The anatomy of a DQG certificate for disilene (H₂SiSiH₂) with Si–H at 2.5 Å, (10e, 10o)

The model geometry is C2h, with these bond lengths in Å: Si1–Si2 2.15; Si1–H1, Si1–H2, Si2–H3, Si2–H4 1.49. Angle: H1–Si1–Si2 120°. Dihedrals: H1–Si1–Si2–H3 31°, H2–Si1–Si2–H3 180°. From there Si1–H1, Si1–H2, Si2–H3 and Si2–H4 are set to 2.5 Å, the pieces moving rigidly. H is the Coulomb Hamiltonian of 10 electrons in the 10 natural orbitals of a ¹Ag CASSCF/cc-pVDZ solution, with 11 inner orbitals (5 ag, 1 bg, 1 au, 4 bu) kept full. This finite model is defined by its integrals in double precision, and its lower bounds say nothing about the continuum.

Orbitals (C2h labels; main atomic weights):
1 (bu): mixed; Si 3s 64%, Si 3p 25%
2 (bu): π(Si1–Si2); Si 3p 82%, H 1s 17%
3 (ag): σ(Si–Si, Si–H); H 1s 51%, Si 3p 39%
4 (au): mixed; Si 3p 50%, H 1s 50%
5 (bg): σ(Si–H); H 1s 74%, Si 3p 25%
6 (bu): σ*(Si–Si, Si–H); H 1s 71%, Si 3p 16%
7 (ag): σ*(Si–H); H 1s 45%, Si 3p 37%
8 (au): mixed; Si 3p 50%, H 1s 50%
9 (ag): π*(Si1–Si2); Si 3p 95%
10 (bg): mixed; Si 3p 73%, H 1s 25%

The determinant Φ with occupations |2222200000⟩ lies at −579.6264 hartree. E is H's lowest singlet eigenvalue, in millihartree (mEh) from there, and −E will be called the correlation energy. Which spin and symmetry blocks of the D, Q and G conditions carry the lower bound, and which squares hold its slack?

Energy bounds are rounded outwards (lower ones down, upper ones up). The gaps and percentages that follow come from the printed numbers, except the channels' shares in Φ and Ψ, which are rounded to add up to 100%.

⟨H⟩ is linear in the one- and two-electron density matrices (the moments), so its minimum under conditions that every state obeys is a lower bound, here certified in interval arithmetic. The minimizing moments are called the optimum. With annihilators a, occupations n = a†a and their total N, ⟨B†B⟩ ≥ 0 for any linear combination B of monomials aa (D), a†a† (Q) or a†a (G). For aaa (T1) or a†aa (T2), the three-electron terms cancel in ⟨B†B + BB†⟩ ≥ 0. T2′ is ⟨B†B + CC†⟩ ≥ 0, where C is of type a†aa and B adds single annihilators to it. The moments are spin-invariant, and obey the sum rules ⟨X(N − 10)⟩ = ⟨XS_z⟩ = 0 for X = 1 or a†a. So the 10 electrons form 15 singlet and 30 triplet pairs, as do the 10 holes. The singlet operators are P(p,q) = (a_p↑a_q↓ + a_q↑a_p↓)/√2, P(p,p) = a_p↑a_p↓ and C(p,q) = (a†_p↑a_q↑ + a†_p↓a_q↓)/√2, and the triplets are represented by R(p,q) = a_p↑a_q↑ and M(p,q) = a†_p↑a_q↓. Each condition thus splits into a singlet and a triplet channel, which are matrices with a row for each operator.

Full CI (4,936 ¹Ag functions) gives a state Ψ with the leading weights |2222200000⟩ 0.538, |2212110100⟩ 0.047, |2221111000⟩ 0.044, |2222020000⟩ 0.037, |2211201100⟩ 0.023, |2121210100⟩ 0.014 and occupations 1.905, 1.800, 1.762, 1.759, 1.641, 0.394, 0.278, 0.243, 0.114, 0.104. With such a weight, Φ may lie well above the Hartree–Fock determinant, which would make relative gaps look smaller. Another singlet lies only about 63 mEh higher, so an optimum may resemble a mixture of states more than Ψ. Ψ proves E ≤ −244.60 and is numerically exact, so a lower bound's gap to that is its own slack. DQG gives E ≥ −283.5 in 0.9 s, a gap of 38.9 mEh, or 16% of the correlation energy.

The multipliers found write H − L = Σ w B†B, with L the bound and w ≥ 0 in mEh, up to the sum rules and the spin average. So in Φ the squares add up to −L = 283.5 mEh. These are the largest, with the leading terms of each normalized B (all such details are uncertified).
block | terms of B that annihilate Φ | its other terms | w | ⟨B†B⟩ in Φ | product
G singlet Ag | 0.41 C(4,8) + 0.40 C(3,7) + 0.38 C(5,10) + … | −0.20 C(5,5) + 0.19 C(1,1) + 0.18 C(7,3) + 0.18 C(8,4) + 0.14 C(2,2) + … | 419 | 0.11 | 46.1
G singlet Bu | 0.45 C(1,7) + 0.45 C(4,10) + 0.43 C(2,9) + … | 0.18 C(9,2) + 0.16 C(7,1) + 0.15 C(10,4) + 0.14 C(8,5) + 0.14 C(6,3) + … | 289 | 0.12 | 34.7
G singlet Au | 0.39 C(5,6) − 0.38 C(6,10) − 0.29 C(7,8) + … | 0.19 C(6,5) + 0.10 C(7,4) + 0.10 C(8,3) + 0.05 C(10,2) + … | 564 | 0.058 | 32.7
G singlet Bu | 0.39 C(8,10) + 0.35 C(4,5) + 0.32 C(1,3) + … | 0.09 C(9,2) − 0.08 C(6,3) − 0.07 C(7,2) − 0.06 C(8,5) + 0.05 C(7,1) + … | 752 | 0.026 | 19.6
That is 47% of the sum.

In Ψ they add up to the gap, and the bound would be exact if every B annihilated Ψ. These are the largest there.
block | terms of B that annihilate Φ | its other terms | w | ⟨B†B⟩ in Ψ | product
G triplet Ag | 0.67 M(1,1) − 0.48 M(9,9) − 0.32 M(5,10) + … | 0.06 M(7,3) + 0.06 M(8,4) + 0.05 M(6,1) + 0.04 M(6,2) + 0.02 M(10,5) + … | 158 | 0.019 | 3.00
G singlet Bu | 0.39 C(8,10) + 0.35 C(4,5) + 0.32 C(1,3) + … | 0.09 C(9,2) − 0.08 C(6,3) − 0.07 C(7,2) − 0.06 C(8,5) + 0.05 C(7,1) + … | 752 | 0.0035 | 2.63
G singlet Bg | 0.71 C(9,10) − 0.45 C(10,9) − 0.29 C(5,9) + … | 0.07 C(9,5) − 0.04 C(8,2) − 0.02 C(7,5) − 0.02 C(10,3) + 0.02 C(6,4) | 51.1 | 0.039 | 1.99
G singlet Ag | 0.52 C(4,8) + 0.42 C(8,8) − 0.31 C(3,7) + … | −0.33 C(1,1) + 0.29 C(4,4) + 0.17 C(2,2) − 0.14 C(3,3) + 0.12 C(8,4) + … | 26.1 | 0.074 | 1.93
That is 25% of the sum.

Each channel's share of those two sums, over all its squares before rounding, and the bound without it:
channel | rows | in Φ | in Ψ | E ≥ without it | factor on the gap
D singlet | 55 | 8% | 10% | −290.2 | ×1.17
D triplet | 45 | < 1% | 2% | −284.2 | ×1.02
Q singlet | 55 | 14% | 14% | −292.1 | ×1.22
Q triplet | 45 | < 1% | < 1% | −283.6 | ×1.00
G singlet | 100 | 60% | 48% | −1568 | ×34.0
G triplet | 100 | 18% | 26% | −295.7 | ×1.31

Without the G singlet, the optimum violates G, for example on orbitals 1 [mixed], 3 [σ(Si–Si, Si–H)], 4 [mixed], 5 [σ(Si–H)] and 8, 10 [mixed]. Take B₁ = a†₁₀↑a₈↑, B₂ = a†₁↑a₃↑ and B₃ = a†₄↓a₅↓.
rounded mean of | Ψ | optimum
B₁†B₁ = n₈↑(1−n₁₀↑) = n₈↑ − n₈↑n₁₀↑ | 0.115 | 0.188
B₂†B₂ = (1−n₁↑)n₃↑ = n₃↑ − n₁↑n₃↑ | 0.042 | 0.168
B₃†B₃ = (1−n₄↓)n₅↓ = n₅↓ − n₄↓n₅↓ | 0.100 | 0.162
B₁†B₂ = a†₈↑a₁₀↑a†₁↑a₃↑ = a†₁↑a†₈↑a₁₀↑a₃↑ | −0.009 | −0.265
B₁†B₃ = a†₈↑a₁₀↑a†₄↓a₅↓ = a†₄↓a†₈↑a₁₀↑a₅↓ | −0.020 | −0.273
B₂†B₃ = a†₃↑a₁↑a†₄↓a₅↓ = a†₃↑a†₄↓a₅↓a₁↑ | 0.010 | −0.215
For B = B₁ + B₂ + B₃, the last column gives ⟨B†B⟩ = 0.188 + 0.168 + 0.162 − 2×0.265 − 2×0.273 − 2×0.215 = −0.988, against 0.219 in Ψ.

Without the G triplet, the optimum violates G, for example on orbital 9 [π*(Si1–Si2)]. For B = a†₉↑a₉↓, B†B = (1−n₉↑)n₉↓ = n₉↓ − n₉↑n₉↓ has the mean 0.024 in Ψ, but −0.015 in that optimum.

Without the Q singlet, the optimum violates Q, for example on orbitals 2 [π(Si1–Si2)] and 4, 8 [mixed]. Take B₁ = a†₈↑a†₈↓, B₂ = a†₄↑a†₄↓ and B₃ = a†₂↑a†₂↓.
rounded mean of | Ψ | optimum
B₁†B₁ = (1−n₈↑)(1−n₈↓) = 1 − n₈↑ − n₈↓ + n₈↑n₈↓ | 0.799 | 0.801
B₂†B₂ = (1−n₄↑)(1−n₄↓) = 1 − n₄↑ − n₄↓ + n₄↑n₄↓ | 0.042 | 0.056
B₃†B₃ = (1−n₂↑)(1−n₂↓) = 1 − n₂↑ − n₂↓ + n₂↑n₂↓ | 0.043 | 0.030
B₁†B₂ = a₈↓a₈↑a†₄↑a†₄↓ = a†₄↑a†₄↓a₈↓a₈↑ | −0.084 | −0.179
B₁†B₃ = a₈↓a₈↑a†₂↑a†₂↓ = a†₂↑a†₂↓a₈↓a₈↑ | −0.032 | −0.090
B₂†B₃ = a₄↓a₄↑a†₂↑a†₂↓ = a†₂↑a†₂↓a₄↓a₄↑ | 0.014 | −0.039
For B = B₁ + 2B₂ + 2B₃, the last column gives ⟨B†B⟩ = 0.801 + 4×0.056 + 4×0.030 − 4×0.179 − 4×0.090 − 8×0.039 = −0.243, against 0.787 in Ψ.

Without the D singlet, the optimum violates D, for example on orbitals 2 [π(Si1–Si2)], 6 [σ*(Si–Si, Si–H)] and 9 [π*(Si1–Si2)]. Take B₁ = a₂↓a₂↑, B₂ = a₆↓a₆↑ and B₃ = a₉↓a₉↑.
rounded mean of | Ψ | optimum
B₁†B₁ = n₂↑n₂↓ | 0.844 | 0.756
B₂†B₂ = n₆↑n₆↓ | 0.097 | 0.149
B₃†B₃ = n₉↑n₉↓ | 0.034 | 0.047
B₁†B₂ = a†₂↑a†₂↓a₆↓a₆↑ | −0.059 | −0.120
B₁†B₃ = a†₂↑a†₂↓a₉↓a₉↑ | −0.131 | −0.165
B₂†B₃ = a†₆↑a†₆↓a₉↓a₉↑ | 0.004 | −0.063
For B = B₁ + 2B₂ + 3B₃, the last column gives ⟨B†B⟩ = 0.756 + 4×0.149 + 9×0.047 − 4×0.120 − 6×0.165 − 12×0.063 = −0.451, against 0.564 in Ψ.

Dropping a single symmetry block of G gives these lower bounds, and factors on the gap.
symmetry | rows | singlet | triplet
Ag | 26 | −506 (×6.72) | −290.2 (×1.17)
Bg | 24 | −312.6 (×1.75) | −288.5 (×1.13)
Au | 24 | −401.1 (×4.02) | −288.4 (×1.13)
Bu | 26 | −1550 (×33.6) | −290.1 (×1.17)

Adding three-index channels to DQG, one at a time:
added | rows | E ≥ | gap closed | seconds
T1 doublet | 330 | −262.80 | 53% | 1.3
T1 quartet | 120 | −279.3 | 11% | 0.7
T2′ doublet | 1010 | −248.53 | 90% | 14
T2′ quartet | 450 | −266.5 | 44% | 2.8
all four | 1910 | −248.30 | 90% | 18